Casimir inequalities for a spin-(1, 2, ½, ½) Heisenberg strip with four sites, one triangle and one heptagon per cell

Each cell n ∈ ℤ has spins aₙ, bₙ, cₙ and dₙ of lengths 1, 2, ½ and ½ (ħ = 1), and

H = Σₙ [2 (aₙ·bₙ + aₙ·dₙ + bₙ·dₙ + bₙ·aₙ₊₁ + cₙ·bₙ₊₁) + dₙ·cₙ₊₁].

Bound the ground-state energy per cell, e, in exact rationals by adding angular momenta.

Bounds and percentage ranges are rounded outwards (lower ends down, upper ends up), but a fraction's decimal after ≈ is rounded to the nearest. The gap and percentages come from the printed bounds.

Averaged over n, let x = ⟨aₙ·bₙ⟩, y = ⟨aₙ·dₙ⟩, z = ⟨bₙ·dₙ⟩, u = ⟨bₙ·aₙ₊₁⟩, v = ⟨cₙ·bₙ₊₁⟩ and w = ⟨dₙ·cₙ₊₁⟩, so that e = 2x + 2y + 2z + 2u + 2v + w. A block here is two groups of spins, with one coupling inside each and one between them. The pairs in a group of total length A add up to [A(A + 1) − Σs(s + 1)]/2, and groups of lengths A ≥ B have a scalar product in [−B(A + 1), AB]. A block's lowest level is a linear inequality on the means, and a linear program combines these.

Single bonds give x ≥ −3, y ≥ −1, z ≥ −3/2, u ≥ −3, v ≥ −3/2 and w ≥ −3/4, so e ≥ −6 − 2 − 3 − 6 − 3 − 3/4 = −83/4 = −20.75.

Blocks of three spins:
- With a₁ + b₁ of length 1, 2 or 3, 4 d₁·(a₁ + b₁) + a₁·b₁ is at least −4 − 3 = −7, −6 − 1 = −7 or −8 + 2 = −6, so x + 4y + 4z ≥ −7 (the last optimum had −13).
- a₂·(b₁ + b₂) ≥ −1×(4 + 1), so x + u ≥ −5 (was −6).
- c₂·(d₁ + b₃) ≥ −½×(5/2 + 1), so v + w ≥ −7/4 (was −9/4).
Then e = (1/2)(x + 4y + 4z) + (3/2)(x + u) + (1/2)u + v + (v + w) ≥ −7/2 − 15/2 − 3/2 − 3/2 − 7/4 = −63/4 = −15.75. An optimal point is x = −2, y = 1/4, z = −3/2, u = −3, v = −3/2, w = −1/4. Such blocks of four, five or six gain nothing in x, y, z, u, v and w alone.

Bring in the uncoupled p = ⟨dₙ·aₙ₊₁⟩, q = ⟨aₙ·aₙ₊₁⟩ and r = ⟨cₙ·dₙ₊₁⟩, which must cancel in the end:
- With b₂ + d₂ of length 3/2 or 5/2, 5 (b₂ + d₂)·(c₁ + a₂ + a₃) + 7 b₂·d₂ is at least −105/4 − 21/2 = −147/4 or −175/4 + 7 = −147/4, so 5x + 5y + 7z + 5u + 5v + 5p + 5r ≥ −147/4.
- With a₁ + b₁ of length 1, 2 or 3, (a₁ + b₁)·(d₁ + a₂) + a₁·b₁ is at least −5/2 − 3 = −11/2, −9/2 − 1 = −11/2 or −6 + 2 = −4, so x + y + z + u + q ≥ −11/2.
- With a₁ + d₁ of length ½ or 3/2, −3 a₂·(a₁ + d₁) + 2 a₁·d₁ is at least −3/2 − 2 = −7/2 or −9/2 + 1 = −7/2, so 2y − 3p − 3q ≥ −7/2.
- d₁·a₂ ≤ ½×1, so p ≤ 1/2.
- c₁·d₂ ≤ ½×½, so r ≤ 1/4.
Then e = (1/5)(5x + 5y + 7z + 5u + 5v + 5p + 5r) + (3/5)(x + y + z + u + q) + (2/5)(x + u) + (1/5)(2y − 3p − 3q) + (v + w) − (2/5)p − r ≥ −147/20 − 33/10 − 2 − 7/10 − 7/4 − 1/5 − 1/4 = −311/20 = −15.55. An optimal point is x = −31/15, y = 1/10, z = −4/3, u = −44/15, v = −4/3, w = −5/12, p = 1/2, q = 11/15, r = 1/4.

All two-group blocks of up to six among seven consecutive spins (ordered a₁, b₁, c₁, d₁, a₂, …), with 24 unknowns, give e ≥ −14.8126 from 20 inequalities, a separate certificate that is not printed. The uncoupled p, q and r were picked with hindsight, by trying subsets of the means in this program's certificate.

From above, take products of blocks in which two groups at full length are coupled to their least total spin. The projection theorem gives the moments, and a bond between blocks has their product. Periods of 1 and 2 cells were searched.
- Single spins, repeated every cell: point a₁, c₁, d₁ up and b₁ down. Then x = −2, y = 1/2, z = −1, u = −2, v = −1 and w = 1/4, so e ≤ −43/4 = −10.75.
- Pairs, repeated every cell: couple b₁ with d₁ to total spin 3/2, pointing down, so that ⟨b₁·d₁⟩ = −3/2, ⟨bᶻ₁⟩ = −9/5 and ⟨dᶻ₁⟩ = 3/10; point a₁, c₁ up. Then x = −9/5, y = 3/10, z = −3/2, u = −9/5, v = −9/10 and w = 3/20, so e ≤ −45/4 = −11.25.
- Up to five spins, repeated every two cells: couple b₂ with c₁ + d₂ (spin 1) to total spin 1, pointing down, so that, for example, ⟨c₁·b₂⟩ = −3/2, ⟨bᶻ₂⟩ = −3/2 and ⟨cᶻ₁⟩ = 1/4; couple c₂ + a₃ + d₃ + a₄ (spin 3) with b₃ to total spin 1, pointing up, so that, for example, ⟨c₂·b₃⟩ = −4/3, ⟨a₃·b₃⟩ = −8/3, ⟨cᶻ₂⟩ = 1/3, ⟨aᶻ₃⟩ = 2/3 and ⟨bᶻ₃⟩ = −1. Then x = (−8/3 − 1)/2 = −11/6, y = (1/2 + 1/6)/2 = 1/3, z = (−4/3 − 3/2)/2 = −17/12, u = (−8/3 − 1)/2 = −11/6, v = (−3/2 − 4/3)/2 = −17/12 and w = (1/9 + 1/16)/2 = 25/288, so e ≤ −3527/288 ≈ −12.2465.

Numerically, locally translation-invariant density matrices on 8 spins certify e ≥ −14.369 (1 s for the best cluster tried), and a matrix-product state of bond dimension 32 certifies e ≤ −14.055 (1 s). The gap between the rational bounds −14.8126 (from all two-group blocks) and −3527/288 is 2.57, about 18% of |e| ≈ 14.055. By the numerical bounds, the rational lower bound's own error is 17 to 30% of that gap.

The matrix-product state has x = −2.159, y = 0.383, z = −1.465, u = −2.377, v = −1.438, w = 0.055, p = 0.451, q = 0.744 and r = 0.247 (uncertified). Its excess over −311/20 is the sum of each inequality's slack times its multiplier:

inequality | slack | multiplier | product
5x + 5y + 7z + 5u + 5v + 5p + 5r ≥ −147/4 | 2.030 | 1/5 | 0.406
x + y + z + u + q ≥ −11/2 | 0.626 | 3/5 | 0.376
x + u ≥ −5 | 0.464 | 2/5 | 0.186
2y − 3p − 3q ≥ −7/2 | 0.681 | 1/5 | 0.136
v + w ≥ −7/4 | 0.367 | 1 | 0.367
p ≤ 1/2 | 0.049 | 2/5 | 0.020
r ≤ 1/4 | 0.003 | 1 | 0.003

These products, from the rounded means, add up to 1.494.

With coupling J on the w bonds, e = 2x + 2y + 2z + 2u + 2v + Jw. Leaving out the uncoupled pairs, the inequalities above give:

J | optimal x, y, z, u, v, w | e ≥
0 to 2 | −2, 1/4, −3/2, −3, −3/2, −1/4 | −31/2 − (1/4)J
2 to 8 | −2, −1/4, −1, −3, −1, −3/4 | −29/2 − (3/4)J